The saturation field of the spin-3/2 Heisenberg chain with three-site exchange

Each site n ∈ ℤ has a spin Sₙ of length 3/2 (ħ = 1), and

H = H₀ − h Sᶻ_total, with H₀ = Σₙ [Sₙ·Sₙ₊₁ + 0.5 {Sₙ·Sₙ₊₁, Sₙ₊₁·Sₙ₊₂}],

where braces are an anticommutator. Bracket h_sat, the least h at which the polarized state is a ground state.

Upper bounds are rounded up, after adding a tiny safety margin.

The polarized state has ⟨H₀⟩ = 9/4 + 0.5 × 81/8 = 7.3125 per site. A magnon (one spin lowered by a step) of momentum k costs h + T(k), with T(k) = −14.25 + 12 cos k + 2.25 cos 2k.

With u = cos k, h + T = h + 4.5u² + 12u − 16.5. This is h at k = 0 and h − 24 at k = π. Over all k, the largest root in h occurs at k = π. Below it a magnon lowers the energy, so h_sat ≥ h₁ = 24, where h + T = 4.5(u + 1)(u + 5/3).

From above, H is the sum of the translates of

K = (1/2) (S₁·S₂ + S₂·S₃ + {S₁·S₂, S₂·S₃}) − h[(1/3) (Sᶻ₁ + Sᶻ₂ + Sᶻ₃)],

whose polarized state lies below all its states with 1, 2, 3 and 4 magnons beyond h ≈ 27.00000, 18.375, 14.799 and 11.099 respectively (no larger number needs more than the highest of these), so h_sat ≤ 27.00001. Adding to K the best terms that cancel between translates gives 24.00001.

So 24 ≤ h_sat ≤ 24.00001, which is within 0.00001 of h₁. The upper bound comes from K with the best terms added, by a separate certificate that is not printed.

With coupling g on {Sₙ·Sₙ₊₁, Sₙ₊₁·Sₙ₊₂}, the cluster S₁…S₄ confirms each h₁ as h_sat to 0.00001:

g | h₁ | reached at
0.25 | 15 | k = π
0.75 | 33 | k = π
1 | 42 | k = π
1.5 | 60 | k = π
2 | 78 | k = π